Where Temple's bound loses for ¹A₁, ³B₂ and ¹B₂ in He₂H₃⁵⁺ (flat bow tie, R = 1.5 bohr)

Two electrons move in the continuum around fixed nuclei: the equilateral triangles H(1)–He(1)–H(2) and H(1)–He(2)–H(3), of side R, point in opposite directions from H(1), in one plane, with He(1) on the same side as He(2), where R = 1.5. In atomic units Ĥ = h₁ + h₂ + 1/r₁₂, with h = −∇²/2 − 1/r_H(1) − 2/r_He(1) − 1/r_H(2) − 2/r_He(2) − 1/r_H(3). Energies omit the nuclear repulsion, 2·1/1.5 + 4·2/1.5 + 1/2.598 + 4/2.598 + 2·2/3 ≈ 9.925. The point group is C2v, with H(1) at (0, 0, −0.21), He(1) at (0, 1.30, 0.54) and H(2) at (0, 1.30, −0.96) and the others placed by symmetry. In each of the sectors ¹A₁ (totally symmetric), ³B₂ (transforming like y) and ¹B₂, the levels are E₀ ≤ E₁ ≤ …, with each multiplet counted once. How is a trial function's residual spread over kinetic energy, and what does weighting it gain?

Bounds are rounded outwards (lower ones and ρ down, upper ones up), and gaps and percentages come from the printed numbers. Gaps, w and w·m are rounded up, and shares of ‖r‖² down.

Certified lower bounds on the levels of h include −4.763 (1a₁), −4.423 (1b₂), −3.513 (2a₁) and −2.896 (2b₂). Their sums bound the levels of Ĥ, as the repulsion is positive. Bazley's projection, 1/r₁₂ ≥ (Q r₁₂ Q)⁻¹ with Q spanned by the pairs of 37 orbitals, restores part of it:

sector | some low configurations without repulsion | Bazley's E₀ ≥ | Bazley's E₁ ≥
¹A₁ | (1a₁)² −9.526, (1b₂)² −8.846, 1a₁ 2a₁ −8.276 | −8.879 | −8.083
³B₂ | 1a₁ 1b₂ −9.186, 1b₂ 2a₁ −7.936, 1a₁ 2b₂ −7.659 | −8.738 | −7.430
¹B₂ | 1a₁ 1b₂ −9.186, 1b₂ 2a₁ −7.936, 1a₁ 2b₂ −7.659 | −8.241 | −7.355

For a normalized ψ of K symmetrized correlated Gaussians, λ = ⟨Ĥ⟩ is an upper bound and r = (Ĥ − λ)ψ is the residual. If λ < ρ ≤ E₁, then (Ĥ − E₀)(Ĥ − ρ) ≥ 0, which gives Temple's E₀ ≥ λ − ‖r‖²/(ρ − λ). Even with half its kinetic energy, h is certified to stay above −7.7. So with T the electrons' kinetic energy and any s > 0, Ĥ + c ≥ (T + s)/2 for c = 15.4 + s/2. Dividing the product by Ĥ + c discounts the residual's short wavelengths, and gives the weighted bound E₀ ≥ λ − μ(ρ + c)/(ρ − λ) for a certified μ ≥ 2⟨r|(T + s)⁻¹|r⟩. Both norms are rounded up far enough to cover the rounding of λ.

Both norms come from m(t) = ⟨r|exp(−tT)|r⟩, in which kinetic energies above about 1/t are damped: ‖r‖² = m(0), and μ must be at least 2∫exp(−st)m(t)dt over t > 0. That integrand is convex, so trapezoids overestimate it, and any μ ≥ Σ w·m will do. The weight w is exp(−st) times the lengths of the intervals beside t, with 2/s for the unbounded one. Each sector's first table has m for several bases, and that sum for the largest, all rounded up. Its second compares some smaller bases' gaps with their error, estimated by the height δ of their λ above the best one.

¹A₁ has ρ = −8.083, s = 2 and c = 16.4:

t | m, K = 16 | m, K = 64 | m, K = 256 | w | w·m
0 | 2.24 | 0.662 | 0.104 | 5.00×10⁻⁶ | 5.20×10⁻⁷
5×10⁻⁶ | not computed | not computed | 0.0107 | 2.00×10⁻⁵ | 2.14×10⁻⁷
2×10⁻⁵ | not computed | not computed | 0.00428 | 9.50×10⁻⁵ | 4.07×10⁻⁷
0.0001 | not computed | 0.0948 | 0.00144 | 0.000480 | 6.92×10⁻⁷
0.0005 | 0.654 | 0.0360 | 0.000506 | 0.00190 | 9.62×10⁻⁷
0.002 | 0.350 | 0.0138 | 0.000205 | 0.00947 | 1.95×10⁻⁶
0.01 | 0.126 | 0.00405 | 7.03×10⁻⁵ | 0.0471 | 3.32×10⁻⁶
0.05 | 0.0295 | 0.000939 | 1.66×10⁻⁵ | 0.172 | 2.86×10⁻⁶
0.2 | 0.00579 | 0.000143 | 2.34×10⁻⁶ | 0.637 | 1.50×10⁻⁶
1 | 0.000585 | 6.59×10⁻⁶ | 1.09×10⁻⁷ | 0.244 | 2.66×10⁻⁸

The sum is at most 1.25×10⁻⁵. With μ = 1.25×10⁻⁵ and λ = −8.856522 the gap is 1.25×10⁻⁵·8.317/0.773522 ≤ 0.000135, against Temple's 0.104/0.773522 ≤ 0.135. So E₀ ∈ [−8.856657, −8.856522].

K | λ | δ | ‖r‖² | μ | Temple gap/δ | weighted gap/δ
2 | −8.676 | 0.181 | 7.26 | 0.305 | 68 | 24
4 | −8.759 | 0.0975 | 5.20 | 0.153 | 79 | 19
8 | −8.826 | 0.0305 | 3.58 | 0.0623 | 158 | 23
32 | −8.8547 | 0.00182 | 1.32 | 0.00468 | 940 | 28
64 | −8.85624 | 0.000282 | 0.662 | 0.000756 | 3036 | 29

³B₂ has ρ = −7.43, s = 5 and c = 17.9:

t | m, K = 16 | m, K = 64 | m, K = 256 | w | w·m
0 | 1.71 | 0.491 | 0.0869 | 5.00×10⁻⁶ | 4.35×10⁻⁷
5×10⁻⁶ | not computed | not computed | 0.00542 | 2.00×10⁻⁵ | 1.09×10⁻⁷
2×10⁻⁵ | not computed | 0.103 | 0.00229 | 9.50×10⁻⁵ | 2.18×10⁻⁷
0.0001 | not computed | 0.0450 | 0.000739 | 0.000480 | 3.55×10⁻⁷
0.0005 | 0.302 | 0.0180 | 0.000238 | 0.00190 | 4.53×10⁻⁷
0.002 | 0.161 | 0.00625 | 9.21×10⁻⁵ | 0.00941 | 8.67×10⁻⁷
0.01 | 0.0540 | 0.00178 | 2.98×10⁻⁵ | 0.0457 | 1.37×10⁻⁶
0.05 | 0.0121 | 0.000402 | 6.84×10⁻⁶ | 0.148 | 1.02×10⁻⁶
0.2 | 0.00229 | 5.82×10⁻⁵ | 9.15×10⁻⁷ | 0.203 | 1.86×10⁻⁷

The sum is at most 5.02×10⁻⁶. With μ = 5.02×10⁻⁶ and λ = −8.7251137 the gap is 5.02×10⁻⁶·10.47/1.2951137 ≤ 0.0000406, against Temple's 0.0869/1.2951137 ≤ 0.0671. So E₀ ∈ [−8.7251543, −8.7251137].

K | λ | δ | ‖r‖² | μ | Temple gap/δ | weighted gap/δ
2 | −8.591 | 0.134 | 8.05 | 0.204 | 52 | 14
4 | −8.659 | 0.0661 | 5.48 | 0.0917 | 67 | 12
8 | −8.708 | 0.0171 | 3.23 | 0.0280 | 148 | 13
16 | −8.7212 | 0.00391 | 1.71 | 0.00767 | 339 | 16
64 | −8.72498 | 0.000134 | 0.491 | 0.000288 | 2830 | 17

¹B₂ has ρ = −7.355, s = 5 and c = 17.9:

t | m, K = 16 | m, K = 64 | m, K = 256 | w | w·m
0 | 2.85 | 0.610 | 0.113 | 2.00×10⁻⁵ | 2.26×10⁻⁶
2×10⁻⁵ | not computed | not computed | 0.00669 | 0.000100 | 6.69×10⁻⁷
0.0001 | not computed | 0.115 | 0.00227 | 0.000480 | 1.09×10⁻⁶
0.0005 | 1.07 | 0.0480 | 0.000729 | 0.00190 | 1.39×10⁻⁶
0.002 | 0.421 | 0.0171 | 0.000282 | 0.00941 | 2.66×10⁻⁶
0.01 | 0.120 | 0.00504 | 9.72×10⁻⁵ | 0.0457 | 4.45×10⁻⁶
0.05 | 0.0288 | 0.00126 | 2.07×10⁻⁵ | 0.148 | 3.07×10⁻⁶
0.2 | 0.00567 | 0.000206 | 2.63×10⁻⁶ | 0.203 | 5.34×10⁻⁷

The sum is at most 1.62×10⁻⁵. With μ = 1.62×10⁻⁵ and λ = −8.180403 the gap is 1.62×10⁻⁵·10.545/0.825403 ≤ 0.000207, against Temple's 0.113/0.825403 ≤ 0.137. So E₀ ∈ [−8.180610, −8.180403].

K | λ | δ | ‖r‖² | μ | Temple gap/δ | weighted gap/δ
2 | −8.017 | 0.163 | 6.46 | 0.216 | 60 | 21
4 | −8.098 | 0.0824 | 4.75 | 0.108 | 78 | 19
8 | −8.147 | 0.0334 | 4.15 | 0.0568 | 157 | 23
16 | −8.170 | 0.0104 | 2.85 | 0.0184 | 336 | 23
32 | −8.1783 | 0.00210 | 1.30 | 0.00435 | 752 | 27

At most 2.72 m(t) of ‖r‖² can lie at kinetic energies T < 1/t, so the rest lies higher. That share is shown for the largest basis, using a lower bound on its ‖r‖². The table also gives the factors by which the error and the two norms fall as K grows, and the enclosure's width relative to the ionization energy (the ion's ground energy, from a separate trial function, less this level's upper bound: −4.759 + 8.856 = 4.097 for ¹A₁, −4.759 + 8.725 = 3.966 for ³B₂, −4.759 + 8.180 = 3.421 for ¹B₂).

sector | share of ‖r‖² | K | δ falls by | μ by | ‖r‖² by | width | seconds for the largest basis
¹A₁ | 1 − 2.72·0.0107/0.103 ≥ 71% at T > 200000 | 8 → 64 | 108 | 82 | 5.4 | 0.0033% | 120
³B₂ | 1 − 2.72·0.00542/0.0868 ≥ 83% at T > 200000 | 8 → 64 | 128 | 97 | 6.6 | 0.0010% | 120
¹B₂ | 1 − 2.72·0.00669/0.112 ≥ 83% at T > 50000 | 8 → 32 | 16 | 13 | 3.2 | 0.0061% | 110